The order of the levels of a Coulomb potential with an exponential well

In the continuum in three dimensions, H = −½∇² + V(r) in atomic units, with V(r) = −1/r − 2e^(−r). A level's label starts with its number of radial nodes plus ℓ + 1. In what order do the lowest levels come, and how short a proof does each step have?

Bounds are rounded outwards (lower ones down, upper ones up), and each staircase's heights away from the curve that it bounds, sometimes with an extra margin. Gaps between levels come from the printed numbers.

At a fixed energy ε, w = √r times the radial function obeys w″ = Qw in the variable ln r, with Q = (ℓ + ½)² + 2r²(V − ε). By Sturm's theorem its zeros count the sector's levels below ε, and raising Q can only remove zeros. So a staircase above Q can prove that one level is below ε, and a staircase below Q that the next is above. The table lists consecutive levels from a validated integration, with the running number of states, not counting spin. It then gives the gap to the next level, between the middles of their intervals and relative to the lower one's binding energy, a separating ε, and the fewest steps found for the two staircases, with at most 60 each and round radii.

level | E between | states | gap | ε | steps
1s | −1.230 and −1.229 | 1 | 78% | −0.4 | 4 + 3
2p | −0.2659 and −0.2658 | 4 | 18% | −0.24 | 24 + 44
2s | −0.2174 and −0.2173 | 5 | 65% | −0.1 | 6 + 7
3p | −0.07705 and −0.07704 | 8 | 3.0% | – | none found
3s | −0.07475 and −0.07474 | 9 | 18% | −0.065 | 24 + 11
3d | −0.06111 and −0.06110 | 14 | 36% | −0.05 | 7 + 8
4p | −0.039289 and −0.039288 | 17 | 1.7% | – | none found
4s | −0.038639 and −0.038638 | 18 | 12% | −0.036 | 58 + 23
4d | −0.03392 and −0.03391 | 23 | – | – | –

Two of these pairs of staircases are written out below. On a step of height ±k², let a be k times its length in ln r. Then y = w′/w becomes k(y + k tanh a)/(k + y tanh a) for +k², and k(y − k tan a)/(k + y tan a) for −k². A finite first step starts w at y = k, and the last step adds a zero if it's entered with y < −k. A wall is an infinitely high step, which starts w at zero or ends the count. Each row gives the radius where a step ends, its height (proved in interval arithmetic), a, the new y and the zeros so far. The proof itself uses unrounded a and y.

For 3s < −0.065, Q = 0.25 − 2r + 0.13r² − 4r²e^(−r), and a staircase above Q must give at least three zeros:
r | height | a | y | zeros
0.067 | 0.26 | – | 0.5099 | 0
0.135 | 0.1 | 0.2215 | 0.4283 | 0
0.205 | −0.08 | 0.1182 | 0.3346 | 0
0.27 | −0.29 | 0.1483 | 0.2325 | 0
0.34 | −0.5 | 0.1630 | 0.1103 | 0
0.41 | −0.74 | 0.1610 | −0.02887 | 0
0.5 | −0.99 | 0.1975 | −0.2293 | 0
0.61 | −1.32 | 0.2285 | −0.5206 | 0
0.72 | −1.73 | 0.2181 | −0.8901 | 0
0.88 | −2.13 | 0.2929 | −1.630 | 0
1.65 | −2.69 | 1.031 | 6.631 | 1
2.1 | −4.78 | 0.5273 | 1.937 | 1
2.55 | −5.53 | 0.4566 | 0.5568 | 1
3.1 | −6.03 | 0.4796 | −0.6444 | 1
5.3 | −6.43 | 1.360 | 66.73 | 2
9 | −7.25 | 1.426 | 0.2829 | 2
10.5 | −6.42 | 0.3906 | −0.7269 | 2
12 | −5.03 | 0.2995 | −1.577 | 2
13.5 | −3.05 | 0.2057 | −2.392 | 2
15 | −0.5 | 0.07450 | −3.271 | 2
17 | 3.83 | 0.2449 | −4.680 | 2
20 | 12.26 | 0.5690 | −9.222 | 2
28.5 | 48.85 | 2.475 | 7.746 | 3
∞ | wall | – | – | 3

For 3d > −0.065, Q = 6.25 − 2r + 0.13r² − 4r²e^(−r), and a staircase below Q must give no zeros:
r | height | a | y | zeros
1.35 | 1.89 | – | 1.375 | 0
1.95 | 0.68 | 0.3032 | 1.085 | 0
2.5 | 0.01 | 0.02485 | 0.8567 | 0
3.2 | −0.49 | 0.1728 | 0.6052 | 0
4.1 | −0.88 | 0.2325 | 0.3323 | 0
5.3 | −1.26 | 0.2882 | −0.0003651 | 0
10 | −1.57 | 0.7955 | −1.279 | 0
12 | −0.77 | 0.1600 | −1.858 | 0
14 | 0.96 | 0.1510 | −2.391 | 0
17.5 | 3.72 | 0.4304 | −3.235 | 0
∞ | 11.06 | – | k ≈ 3.326 | 0

For 3d < −0.05, Q = 6.25 − 2r + 0.1r² − 4r²e^(−r), and a staircase above Q must give at least one zero:
r | height | a | y | zeros
2.3 | 6.26 | – | 2.502 | 0
4.3 | 0.06 | 0.1533 | 0.9945 | 0
6.6 | −1.5 | 0.5247 | 0.1942 | 0
13 | −2.83 | 1.140 | −2.773 | 0
16.5 | 0.48 | 0.1652 | −7.710 | 0
25.5 | 20.28 | 1.960 | 5.239 | 1
∞ | wall | – | – | 1

For 4p > −0.05, Q = 2.25 − 2r + 0.1r² − 4r²e^(−r), and a staircase below Q must give at most two zeros:
r | height | a | y | zeros
0.52 | 0.59 | – | 0.7681 | 0
0.86 | −0.65 | 0.4056 | 0.2994 | 0
1.25 | −1.89 | 0.5141 | −0.4248 | 0
1.9 | −3.35 | 0.7664 | −2.816 | 0
5.5 | −6.22 | 2.651 | −0.9251 | 1
16.5 | −7.77 | 3.062 | −0.6857 | 2
22 | −3.53 | 0.5405 | −2.322 | 2
∞ | 6.64 | – | k ≈ 2.577 | 2